The head of the 2 ← 0 band of ⁷¹Ga⁸¹Br

For the ¹Σ⁺ state of ⁷¹Ga⁸¹Br, let ρ = r/(2.372 Å) > 0 be the scaled bond length and z = 1 − 1/ρ. At rotational quantum number J, in cm⁻¹,

H_J = 0.07927(−d²/dρ² + J(J + 1)/ρ²) + V, V = 228300z² − 239000z³ − 151000z⁴ − 1445000z⁵ + 16000000z⁶.

The constant B = 0.07927 belongs to the reduced mass 37.796 u. V was fitted to CCSD(T)/def2-TZVPP energies from 2.18 to 2.72 Å (rms error 0.9 cm⁻¹ about its unrounded minimum) and made to keep a single well outside that range; the rounded numbers define H_J.

Its eigenvalues are E(v, J), v = 0, 1, …. The R branch has lines R(J) = E(2, J + 1) − E(0, J). Find a J at which they stop rising and turn back, and prove it. All claims are about this model, not about experiment.

Bounds, including derived ones, are rounded outwards (lower ones down, upper ones up). Widths come from the rounded bounds, not all of which are printed.

An uncertified grid solution has rotational constants B₀ = 0.0791258 and B₂ = 0.0785441. With m = J + 1 the lines are then near 533.82 + 0.1576699m − 0.0005817m², highest at J ≈ 134.53. The centrifugal term −4Dm³, with D = 0.07927²/228300 = 2.75×10⁻⁸, moves this to 129.7, and the grid's own lines peak at J = 129. A proof needs opposite signs for

R(129) − R(128) = E(2, 130) − E(2, 129) − E(0, 129) + E(0, 128),
R(130) − R(129) = E(2, 131) − E(2, 130) − E(0, 130) + E(0, 129).

Upper bounds alone decide neither. Sharp lower bounds up to v = 2 need a rough one on v = 3. Sturm's theorem gives V ≥ 188000z² on z < 1. This Kratzer potential has the exact levels 188000·(1 − g/n²), with g = 188000/0.07927 = 2371641.23 and n = v + ½ + √(g + (J + ½)²). Hence E(3, 128) ≥ 2142.7 (n = 1548.865159), E(3, 129) ≥ 2162.7 (n = 1548.948633), E(3, 130) ≥ 2182.9 (n = 1549.032748) and E(3, 131) ≥ 2203.2 (n = 1549.117506).

At J = 130, the 3 functions ρ^(1679.4 + k) exp(−1664ρ), k = 0, 1, 2, have Ritz values θ = 1473.886, 1736.599, 1997.892, rounded up. The residuals (H − θᵢ)φᵢ of the Ritz vectors have the Gram matrix

G ≈ [9.199, −1.831, −0.1783; −1.831, 37.60, −8.015; −0.1783, −8.015, 93.11].

The distances to 2182.9 are d = 709.0, 446.3, 185.0. Lehmann's lower bounds are the eigenvalues of the matrix form of Temple's formula,

θᵢδᵢⱼ − Gᵢⱼ/√(dᵢdⱼ) ≈ [1473.872, 0.003, 0.0005; 0.003, 1736.514, 0.028; 0.0005, 0.028, 1997.389],

namely E(0, 130) ≥ 1473.872, E(1, 130) ≥ 1736.513 and E(2, 130) ≥ 1997.388.

The table's first two rows take their upper bounds from ρ^1679.4 to ρ^1681.4, times exp(−1664ρ), and each later row adds one power at either end. Widths of enclosures are relative to 2B = 0.15854, the spacing of lines near the band's origin. Bounds that are not printed are kept to 7 decimals. Lehmann's times leave out optimizing the Kratzer potential and the exponents.

lower bounds | width of E(0, 130) | width of E(2, 130) | R(129) − R(128) | R(130) − R(129) | time
Kratzer | 8080% | 34800% | [−68, 68] | [−68, 68] | 300 ms
Lehmann, 3 functions | 8.8% | 318% | [−0.6, 0.6] | [−0.6, 0.6] | 30 ms
Lehmann, 5 functions | 0.0025% | 313% | [−0.50, 0.50] | [−0.50, 0.50] | 30 ms
Lehmann, 7 functions | 6.3×10⁻⁵% | 0.18% | [0.00080, 0.00136] | [−0.00047, 0.00010] | 30 ms
Lehmann, 9 functions | 6.3×10⁻⁵% | 0.0020% | [0.0010752, 0.0010813] | [−0.0001857, −0.0001785] | 40 ms
Lehmann, 11 functions | 6.3×10⁻⁵% | 6.3×10⁻⁵% | [0.0010783, 0.0010787] | [−0.0001821, −0.0001817] | 50 ms

Both signs are first decided with 9 functions. The last row gives

J | E(0, J) | E(2, J + 1) | R(J)
128 | [1433.3654445, 1433.3654446] | [1977.5943738, 1977.5943739] | [544.2289292, 544.2289294]
129 | [1453.5432744, 1453.5432745] | [1997.7732822, 1997.7732823] | [544.2300077, 544.2300079]
130 | [1473.8738072, 1473.8738073] | [2018.1036331, 2018.1036332] | [544.2298258, 544.2298260]

So the R branch of ⁷¹Ga⁸¹Br turns back at J = 129, about 10.4 cm⁻¹ above the band's origin. The rigid estimate 134.53 is 6 lines too late, and the corrected one, 129.7, is 1 line too late.

Gaps and ratios use the printed bounds unless stated. Intermediate decimals and uncertified values are each rounded from full precision.